A particle in a wavy disc with the harmonics 1, 3 and 6

A hard wall follows (0.6ρ cos t, ρ sin t), with ρ = 1 + 0.15 cos t + 0.1 cos 3t + 0.02 cos 6t. Bound the lowest eigenvalue λ of the continuum −∇² inside.

Bounds, including those on the sums u and v, are rounded outwards (lower ones down, upper ones up). Percentages come from the printed bounds.

The area is 0.60987π, so Faber–Krahn gives λ ≥ 9.482. In polar coordinates, these two sums solve −∇²ψ = k²ψ exactly, for k = 3.26 and 3.31:

u = J₀(3.26r) + 0.56 J₁(3.26r) cos θ − 0.71 J₂(3.26r) cos 2θ + 0.36 J₃(3.26r) cos 3θ + 0.02 J₄(3.26r) cos 4θ + 0.22 J₅(3.26r) cos 5θ + 0.66 J₆(3.26r) cos 6θ
v = J₀(3.31r) + 0.58 J₁(3.31r) cos θ − 0.7 J₂(3.31r) cos 2θ + 0.36 J₃(3.31r) cos 3θ − 0.02 J₄(3.31r) cos 4θ + 0.24 J₅(3.31r) cos 5θ + 0.5 J₆(3.31r) cos 6θ

Along the part of the wall that symmetry doesn't repeat, with each term rounded to three decimals and left out if that gives zero:

t | r, θ | u on the wall | v on the wall
0° | 0.762, 0.0° | −0.040 + 0.281 − 0.315 + 0.077 + 0.001 + 0.004 + 0.003 = 0.011 | −0.059 + 0.285 − 0.314 + 0.079 − 0.002 + 0.005 + 0.002 = −0.004
15° | 0.772, 24.1° | −0.056 + 0.252 − 0.212 + 0.024 − 0.002 − 0.002 = 0.004 | −0.075 + 0.256 − 0.212 + 0.025 − 0.003 − 0.002 = −0.011
30° | 0.800, 43.9° | −0.101 + 0.189 − 0.013 − 0.057 − 0.002 − 0.004 = 0.012 | −0.120 + 0.191 − 0.013 − 0.059 + 0.002 − 0.005 = −0.004
45° | 0.854, 59.0° | −0.178 + 0.120 + 0.159 − 0.097 − 0.001 + 0.003 + 0.005 = 0.011 | −0.196 + 0.120 + 0.158 − 0.100 + 0.001 + 0.003 + 0.004 = −0.010
60° | 0.912, 70.9° | −0.251 + 0.064 + 0.271 − 0.092 + 0.001 + 0.009 + 0.003 = 0.005 | −0.266 + 0.063 + 0.267 − 0.095 − 0.001 + 0.011 + 0.002 = −0.019
75° | 0.947, 80.9° | −0.288 + 0.027 + 0.328 − 0.054 + 0.002 + 0.008 − 0.005 = 0.018 | −0.302 + 0.026 + 0.323 − 0.055 − 0.002 + 0.009 − 0.004 = −0.005
90° | 0.980, 90.0° | −0.319 + 0.343 + 0.003 − 0.010 = 0.017 | −0.331 + 0.337 − 0.003 − 0.009 = −0.006
105° | 1.010, 99.1° | −0.342 − 0.020 + 0.323 + 0.059 + 0.003 − 0.010 − 0.007 = 0.006 | −0.353 − 0.019 + 0.316 + 0.060 − 0.003 − 0.012 − 0.006 = −0.017
120° | 0.958, 109.1° | −0.299 − 0.054 + 0.271 + 0.100 + 0.001 − 0.011 + 0.004 = 0.012 | −0.312 − 0.052 + 0.267 + 0.102 − 0.001 − 0.013 + 0.003 = −0.006
135° | 0.795, 121.0° | −0.094 − 0.136 + 0.153 + 0.084 − 0.001 − 0.002 + 0.003 = 0.007 | −0.112 − 0.138 + 0.152 + 0.087 + 0.001 − 0.003 + 0.003 = −0.010
150° | 0.613, 136.1° | 0.225 − 0.233 − 0.010 + 0.031 − 0.001 + 0.001 = 0.013 | 0.207 − 0.240 − 0.010 + 0.032 + 0.001 + 0.001 = −0.009
165° | 0.498, 155.9° | 0.442 − 0.293 − 0.124 − 0.008 = 0.017 | 0.428 − 0.304 − 0.126 − 0.009 = −0.011
180° | 0.462, 180.0° | 0.508 − 0.313 − 0.166 − 0.022 = 0.007 | 0.495 − 0.326 − 0.168 − 0.023 = −0.022

A fine grid with a bound on the second derivative proves u ≥ 0.0031 and v ≤ −0.0019 on the whole wall. As v(0) = 1, a nodal domain of v lies inside, so λ ≤ 3.31² = 10.9561. If u were negative somewhere inside, that nodal domain would have the level 3.26², and so by Faber–Krahn an area of at least 0.5441π. For r ≤ 0.3, |Jₘ(x)| ≤ (x/2)ᵐ/m! gives u ≥ J₀(0.978) − 0.366 > 0. The remaining area 0.51987π is too small. So u is positive, and by Barta λ ≥ 3.26² = 10.6276. Linear programs for the coefficients, which must leave a margin for the gaps in the grid, give:

highest order | lower | upper | gap/upper | time
0 | 5.67 | none found | – | 0.1 s
1 | 5.9 | 14.7 | 60% | 0.3 s
2 | 9.3 | 11.9 | 22% | 0.2 s
4 | 10.64 | 10.94 | 2.7% | 0.4 s
7 | 10.71 | 10.89 | 1.7% | 0.6 s
11 | 10.778 | 10.827 | 0.45% | 0.8 s
17 | 10.792 | 10.813 | 0.19% | 1.1 s

The best lower bound, 10.792, beats Faber–Krahn by 14%.